Casimir bounds for Fe₆ as a sulfide-bridged prismane

All 6 sites are Fe³⁺ (s = 5/2). H = Σ J Sᵢ·Sⱼ over 12 bonds (model values, cm⁻¹):
J = 400 on 1–3, 1–5, 2–4, 2–6, 3–5, 4–6
J = 300 on 1–2, 1–6, 2–3, 3–4, 4–5, 5–6
Bound E₀, the lowest of its 46,656 energies, by splitting H into solvable pieces.

Bounds are rounded outwards (lower ones down, upper ones up). Gaps, the slack and its shares come from the printed numbers.

If H is a sum of pieces, E₀ is at least the sum of their lowest eigenvalues. S(A) sums the spins on the sites A, so S(A)² = Σ s(s+1) + 2Σ Sᵢ·Sⱼ. Two such spins of sizes a and b, coupled to c (written a ⊗ b → c), have S(A)·S(B) = [c(c+1) − a(a+1) − b(b+1)]/2. Images are under the 12 symmetries generated by (2 6)(3 5) and (1 2 3 4 5 6).

Minimizing each bond, E₀ ≥ −6×300×(5/2)×(5/2 + 1) − 6×400×(5/2)×(5/2 + 1) = −36750. That would need S₁·S(2,3,5,6) = −4×8.75 = −35, below its minimum −27.5.

A star is a site with some of its neighbours. A linear program shares the couplings among stars:
  100 S₁·S(2,3,5,6) ≥ −100×(5/2)×(10 + 1) = −2750 [6 images]
  50 S₁·S(2,3,5) ≥ −50×(5/2)×(15/2 + 1) = −1062.5 [12 images]
Pairs in several pieces get their full J: 2×100 + 2×50 = 300 on 1–2; 2×100 + 4×50 = 400 on 1–3 (and pairs equivalent by symmetry). So E₀ ≥ −6×2750 − 12×1062.5 = −29250. No weights do better: ⟨Sᵢ·Sⱼ⟩ = −6.25 on 1–2, 1–6, 2–3, 3–4, 4–5, 5–6; −7.5 on 1–3, 1–5, 2–4, 2–6, 3–5, 4–6 obeys all such inequalities at this energy. But it makes S(1,3,5)² = 26.25 + 2×(−3×7.5) = −18.75, below its minimum 0.75.

Adding triangles:
  75 S(1,2,3)² ≥ 75×(1/2)×(3/2) = 56.25; likewise S(1,2,6)², S(1,5,6)², S(2,3,4)², S(3,4,5)² and S(4,5,6)²
  125 S(1,3,5)² ≥ 125×(1/2)×(3/2) = 93.75; likewise S(2,4,6)²
Pairs in several pieces get their full J: 2×150 = 300 on 1–2; 250 + 150 = 400 on 1–3 (and pairs equivalent by symmetry). Subtract the squares' s(s+1) terms, 2100×8.75 = 18375. So E₀ ≥ 6×56.25 + 2×93.75 − 18375 = −17850. Bicliques such as S(1,4)·S(2,3,5,6) gain nothing.

S(A)², S(B)² and S(A)·S(B) commute, so mixed pieces are solvable too, bonded or not:
  70 S₁·S(2,3,5,6) + 15 S(2,3,5,6)² is least at 5/2 ⊗ 5 → 5/2: 70×(−15) + 15×30 = −600 [6 images]
  50 S(1,3)·S(2,5) + 50 S(1,3)² − 30 S(2,5)² is least at 3 ⊗ 5 → 2: 50×(−18) + 50×12 − 30×30 = −1200 [6 images]
Pairs in several pieces get their full J: 2×70 + 2×50 + 2×30 = 300 on 1–2; 100 + 2×70 + 2×50 + 2×30 = 400 on 1–3; 4×30 − 2×60 = 0 on 1–4 (and pairs equivalent by symmetry). Subtract the squares' s(s+1) terms, 600×8.75 = 5250. So E₀ ≥ −6×600 − 6×1200 − 5250 = −16050.

Any state's mean energy bounds E₀ from above. A collinear state with 2, 5 down frustrates 1–3, 1–6, 3–4, 4–6 and gives −4×2500 − 4×1875 + 2×1875 + 2×2500 = −8750. In a coupled state Sᵢ acts as gᵢS(A) (projection theorem), with g = 1 at first. Joining A to B adds the energy K times the product S(A)·S(B), where K = Σ J gᵢgⱼ over the bonds between them:
  Align S(1,4) to 5: g = 1/2.
  Align S(2,5) to 5: g = 1/2.
  Align S(3,6) to 5: g = 1/2.
  S(1,4) with S(2,5), 5 ⊗ 5 → 5: product (30 − 30 − 30)/2 = −15, K = 2×300×(1/2)×(1/2) + 2×400×(1/2)×(1/2) = 350, energy −5250; g scales by 1/2 and 1/2.
  S(1,2,4,5) with S(3,6), 5 ⊗ 5 → 0: product (0 − 30 − 30)/2 = −30, K = 4×400×(1/4)×(1/2) + 4×300×(1/4)×(1/2) = 350, energy −10500.
So E₀ ≤ −5250 − 10500 = −15750, with S = 0.

method | certified E₀ | relative gap to −15781
12 bonds | ≥ −36750 | 133%
+ 66 stars | ≥ −29250 | 85%
+ 8 triangles | ≥ −17850 | 13%
+ 30 bicliques | ≥ −17850 | 13%
12 pieces as above | ≥ −16050 | 1.7%
SDP, ⟨O†O⟩ ≥ 0 for O linear in the spins (3 moments, <0.1 s) | ≥ −18376 | 16%
SDP, O quadratic (20 moments, <0.1 s) | ≥ −15798 | 0.11%
collinear | ≤ −8750 | 45%
coupled | ≤ −15750 | 0.20%
diagonalization (blocks ≤ 609, 0.4 s) | −15782 to −15781 | 0

Uncertified ⟨Sᵢ·Sⱼ⟩, averaged over images, in the ground state (coupled state in brackets): −3.64 (−3.75) on 1–2, −3.85 (−3.75) on 1–3. The last split's slack, −15781 + 16050 = 269, divides among its pieces by how far their means in that state (from unrounded correlations) exceed their minima:
piece | mean | minimum | share with images
50 S(1,3)·S(2,5) + 50 S(1,3)² − 30 S(2,5)² | −1156.4 | −1200 | 97%
70 S₁·S(2,3,5,6) + 15 S(2,3,5,6)² | −598.8 | −600 | 3%

Diagonalization finds S = 0 for the ground state. It puts other total spins, led by 1, above −15432, so at least 349 cm⁻¹ higher.